A Jastrow factor for the transverse-field Ising model on an open chain of eight sites

Each site has a spin ½ with Pauli matrices X, Y, Z, and a string is a product of these. Enclose the lowest eigenvalue E₀ of
  (a) H = 4Z₁Z₂ + 4Z₂Z₃ + 4Z₃Z₄ + 2Z₄Z₅ + 4Z₅Z₆ + 4Z₆Z₇ + 4Z₇Z₈ − X₁ − 2X₂ − X₃ − X₄ − X₅ − X₆ − 2X₇ − X₈
  (b) H = −2Z₁Z₂ − 4Z₂Z₃ − 2Z₃Z₄ − 4Z₄Z₅ − 4Z₅Z₆ − Z₆Z₇ − Z₇Z₈ − 5X₁ − 5X₂ − 5X₃ − X₄ − X₅ − 5X₆ − X₇ − X₈

Bounds are rounded outwards (lower ones down, upper ones up). Percentages come from the rounded numbers as printed.

(a) Call a bond broken if its ZZ term is positive, and let ψ be the product of a factor x for each broken bond. No off-diagonal element of H is positive, so the least value of Hψ/ψ is a lower bound (Barta). Flipping a spin multiplies ψ by x for each of its bonds that breaks, and by 1/x for each that heals. Divide the size of each ZZ coupling into shares for its first and second site. Then Hψ/ψ is a sum over sites of a field term, the coefficient of X times those factors, and a bond term, the shares of the broken bonds minus those of the others. Each site can be minimized separately. Take
bond | x | shares of its two sites
1–2 | 1/4 | 7/4, 9/4
2–3 | 2/3 | 13/4, 3/4
3–4 | 1/4 | 9/4, 7/4
4–5 | 2/3 | 1, 1
5–6 | 1/4 | 7/4, 9/4
6–7 | 2/3 | 3/4, 13/4
7–8 | 1/4 | 9/4, 7/4
Each line names a site's bonds, and gives its field term plus its bond term for every pattern, in binary order with 1 for broken (00, 01, 10, 11 for two bonds):
  sites 1 (1–2) and 8 (7–8), x = (1/4), shares (7/4): −1/4 − 7/4, −4 + 7/4; least −9/4
  site 2 (1–2, 2–3), x = (1/4, 2/3), shares (9/4, 13/4): −1/3 − 11/2, −3/4 + 1, −16/3 − 1, −12 + 11/2; least −13/2
  site 3 (2–3, 3–4), x = (2/3, 1/4), shares (3/4, 9/4): −1/6 − 3, −8/3 + 3/2, −3/8 − 3/2, −6 + 3; least −19/6
  site 4 (3–4, 4–5), x = (1/4, 2/3), shares (7/4, 1): −1/6 − 11/4, −3/8 − 3/4, −8/3 + 3/4, −6 + 11/4; least −13/4
  site 5 (4–5, 5–6), x = (2/3, 1/4), shares (1, 7/4): −1/6 − 11/4, −8/3 + 3/4, −3/8 − 3/4, −6 + 11/4; least −13/4
  site 6 (5–6, 6–7), x = (1/4, 2/3), shares (9/4, 3/4): −1/6 − 3, −3/8 − 3/2, −8/3 + 3/2, −6 + 3; least −19/6
  site 7 (6–7, 7–8), x = (2/3, 1/4), shares (13/4, 9/4): −1/3 − 11/2, −16/3 − 1, −3/4 + 1, −12 + 11/2; least −13/2
So E₀ ≥ −9/4 − 13/2 − 19/6 − 13/4 − 13/4 − 19/6 − 13/2 − 9/4 = −91/3 ≥ −30.3334.

For an upper bound, take these blocks side by side (unnormalized, with Z = 1 on ↑):
  |↑↑↑⟩ + 7|↑↓↑⟩ + |↓↓↑⟩ on sites 1, 2 and 3, with ⟨X₁⟩ = ⟨X₂⟩ = 14/51, ⟨X₃⟩ = 0, ⟨Z₃⟩ = 1, ⟨Z₁Z₂⟩ = −47/51, ⟨Z₂Z₃⟩ = −49/51
  |↓↑⟩ on sites 4 and 5, with ⟨X₄⟩ = ⟨X₅⟩ = 0, ⟨Z₄⟩ = ⟨Z₄Z₅⟩ = −1, ⟨Z₅⟩ = 1
  |↓↑↑⟩ + 7|↓↑↓⟩ + |↓↓↓⟩ on sites 6, 7 and 8, with ⟨X₆⟩ = 0, ⟨Z₆⟩ = −1, ⟨X₇⟩ = ⟨X₈⟩ = 14/51, ⟨Z₆Z₇⟩ = −49/51, ⟨Z₇Z₈⟩ = −47/51
A term's mean is the product of its parts' means in the blocks. This gives ⟨H⟩ = 4·(−47/51) + 4·(−49/51) + 4·(−1) + 2·(−1) + 4·(−1) + 4·(−49/51) + 4·(−47/51) − 14/51 − 2·(14/51) − 2·(14/51) − 14/51 = −454/17 ≤ −26.7058.

Hence −30.3334 ≤ E₀ ≤ −26.7058, a gap of 14% of the trial energy's depth below the spectrum's mean (at 0). Numerically (uncertified) E₀ ≈ −27.0584, so the lower bound has 90% of the slack.

(b) Take
bond | x | shares of its two sites
1–2 | 4/5 | 5/4, 3/4
2–3 | 2/3 | 5/2, 3/2
3–4 | 3/4 | 2, 0
4–5 | 1/3 | 7/4, 9/4
5–6 | 3/5 | 1/4, 15/4
6–7 | 4/5 | 3/4, 1/4
7–8 | 3/5 | 1/2, 1/2
The site terms are
  site 1 (1–2), x = (4/5), shares (5/4): −4 − 5/4, −25/4 + 5/4; least −21/4
  site 2 (1–2, 2–3), x = (4/5, 2/3), shares (3/4, 5/2): −8/3 − 13/4, −6 + 7/4, −25/6 − 7/4, −75/8 + 13/4; least −49/8
  site 3 (2–3, 3–4), x = (2/3, 3/4), shares (3/2, 2): −5/2 − 7/2, −40/9 + 1/2, −45/8 − 1/2, −10 + 7/2; least −13/2
  site 4 (3–4, 4–5), x = (3/4, 1/3), shares (0, 7/4): −1/4 − 7/4, −9/4 + 7/4, −4/9 − 7/4, −4 + 7/4; least −9/4
  site 5 (4–5, 5–6), x = (1/3, 3/5), shares (9/4, 1/4): −1/5 − 5/2, −5/9 − 2, −9/5 + 2, −5 + 5/2; least −27/10
  site 6 (5–6, 6–7), x = (3/5, 4/5), shares (15/4, 3/4): −12/5 − 9/2, −15/4 − 3, −20/3 + 3, −125/12 + 9/2; least −69/10
  site 7 (6–7, 7–8), x = (4/5, 3/5), shares (1/4, 1/2): −12/25 − 3/4, −4/3 + 1/4, −3/4 − 1/4, −25/12 + 3/4; least −4/3
  site 8 (7–8), x = (3/5), shares (1/2): −3/5 − 1/2, −5/3 + 1/2; least −7/6
So E₀ ≥ −21/4 − 49/8 − 13/2 − 9/4 − 27/10 − 69/10 − 4/3 − 7/6 = −32.225.

For an upper bound, take these blocks side by side:
  6|↑↑↑⟩ + 3|↑↑↓⟩ + 3|↑↓↑⟩ + 3|↑↓↓⟩ + 5|↓↑↑⟩ + 2|↓↑↓⟩ + 3|↓↓↑⟩ + 3|↓↓↓⟩ on sites 1, 2 and 3, with ⟨X₁⟩ = 54/55, ⟨X₂⟩ = 48/55, ⟨X₃⟩ = 46/55, ⟨Z₃⟩ = ⟨Z₂Z₃⟩ = 24/55, ⟨Z₁Z₂⟩ = 8/55
  2|↑↑↑⟩ + |↑↑↓⟩ on sites 4, 5 and 6, with ⟨X₄⟩ = ⟨X₅⟩ = 0, ⟨Z₄⟩ = ⟨Z₄Z₅⟩ = 1, ⟨X₆⟩ = 4/5, ⟨Z₆⟩ = ⟨Z₅Z₆⟩ = 3/5
  2|↑↑⟩ + |↑↓⟩ + |↓↑⟩ + |↓↓⟩ on sites 7 and 8, with ⟨X₇⟩ = ⟨X₈⟩ = 6/7, ⟨Z₇⟩ = ⟨Z₇Z₈⟩ = 3/7
This gives ⟨H⟩ = −2·(8/55) − 4·(24/55) − 2·(24/55) − 4 − 4·(3/5) − (3/5)·(3/7) − 3/7 − 5·(54/55) − 5·(48/55) − 5·(46/55) − 5·(4/5) − 6/7 − 6/7 = −1604/55 ≤ −29.1636.

Hence −32.225 ≤ E₀ ≤ −29.1636, a gap of 10% of the trial energy's depth below the spectrum's mean (at 0). Numerically E₀ ≈ −29.6846, so the lower bound has 83% of the slack.